Gap of a frustration-free condensate with 3 modes

N bosons with annihilators a, b, c have the Hamiltonian H/N, where H = 2B₁†B₁ + 3B₂†B₂ + 3B₃†B₃ + 3B₄†B₄ + 3B₅†B₅ and
B₁ = a² − ac
B₂ = a² − b²
B₃ = ab − ac
B₄ = ab − b²
B₅ = b² − c²
Bound the least nonzero level Δ as N → ∞.

All bounds are rounded outwards (lower ones down, upper ones up). The percentage width comes from the printed bounds.

H is a sum of positive terms hᵢⱼ, one for each pair of particles. On monomials in the creation operators it acts by differentiation, and is an integer matrix. Two particles: H = [[10,0,−2,−6,0], [0,6,−3,−6,0], [−4,−3,5,0,0], [−6,−3,0,18,−6], [0,0,0,−6,6]] on a²,ab,ac,b²,c²; and H = 0 on any other pair. So a pair term has norm at most 23.84.

Upper bounds. A condensate φ on which every B vanishes has zero energy. Move one boson to an eigenvector of the weighted sum of ∇B∇Bᵀ/|φ|². That state is an eigenstate of H/N up to an error of order 1/√N, so each nonzero eigenvalue x is at least Δ. For example, by amplitudes a:b:c,
1:1:1 has [[17,−15,−2], [−15,30,−15], [−2,−15,17]]/3, x(3x − 19)(x − 15) = 0, so Δ ≤ 19/3.

Lower bounds. H² sums products of pair terms that coincide (≥ 0), share one particle (T) or are disjoint (R ≥ 0). If T + tR ≥ κH for n particles and some fixed t, averaging over the n-subsets of N particles gives T + tR(n − 3)/(N − 3) ≥ κH(N − 2)/(n − 2). For large N the left side is at most H², so Δ ≥ κ/(n − 2). For n = 3, κ is the least generalized eigenvalue away from the zero mode. On the class of connected states on which H acts:
a³,a²b,a²c,ab²,abc,ac²,b³,b²c,bc²,c³: H = [[30,0,−4,−6,0,0,0,0,0,0], [0,22,−6,−6,−2,0,−18,0,0,0], [−12,−6,20,0,0,−4,0,−6,0,0], [−18,−6,0,30,−3,−6,−18,0,0,0], [0,−4,0,−6,11,−6,0,−6,0,0], [0,0,−4,−6,−3,16,0,0,0,0], [0,−6,0,−6,0,0,54,0,−6,0], [0,0,−6,0,−3,0,0,18,0,−18], [0,0,0,0,0,0,−18,0,6,0], [0,0,0,0,0,0,0,−6,0,18]], T = [[624,12,−140,−192,18,16,108,24,0,0], [36,402,−186,−96,−18,36,−756,48,72,0], [−420,−186,308,90,18,−84,108,−60,0,0], [−576,−96,90,666,−60,−114,−972,18,72,0], [108,−36,36,−120,78,−60,54,−30,0,0], [48,36,−84,−114,−30,170,108,0,0,0], [108,−252,36,−324,9,36,1998,0,−216,0], [72,48,−60,18,−15,0,0,72,0,−216], [0,72,0,72,0,0,−648,0,72,0], [0,0,0,0,0,0,0,−72,0,216]], κ = −2.957
That proves nothing.

Lower bounds on Δ as n grows. Knabe's version uses only the n-particle gap ε and the pair term's norm, and the other columns are κ/(n − 2):
n | largest matrix | gap ε of H ≥ | Knabe (ε − 23.84)/(n − 2) | t = 0 | t = 1 | t = 100 | seconds
3 | 10 | 3.796 | none | fails (≈ −3.0) | fails (≈ −3.0) | fails (≈ −3.0) | 0.01
4 | 15 | 9.798 | none | fails (≈ −1.0) | 1.35 | 3.68 | 0.02
5 | 21 | 17.25 | none | 0.520 | 3.52 | 6.291 | 0.02
7 | 36 | 34.56 | 2.144 | 2.08 | 4.93 | 6.314 | 0.03
10 | 66 | 54.11 | 3.78 | 2.71 | 5.50 | 6.322 | 0.04
15 | 136 | 86.05 | 4.78 | 3.09 | 5.84 | 6.3271 | 0.09
25 | 351 | 149.5 | 5.46 | 3.35 | 6.06 | 6.3298 | 0.6

So 6.3298 ≤ Δ ≤ 19/3, a width of 0.056% of the upper bound. A worst state (uncertified) at n = 25, t = 100 has mean composition 34:32:34%, against 33:33:33% (100% in all before rounding) for the best condensate above.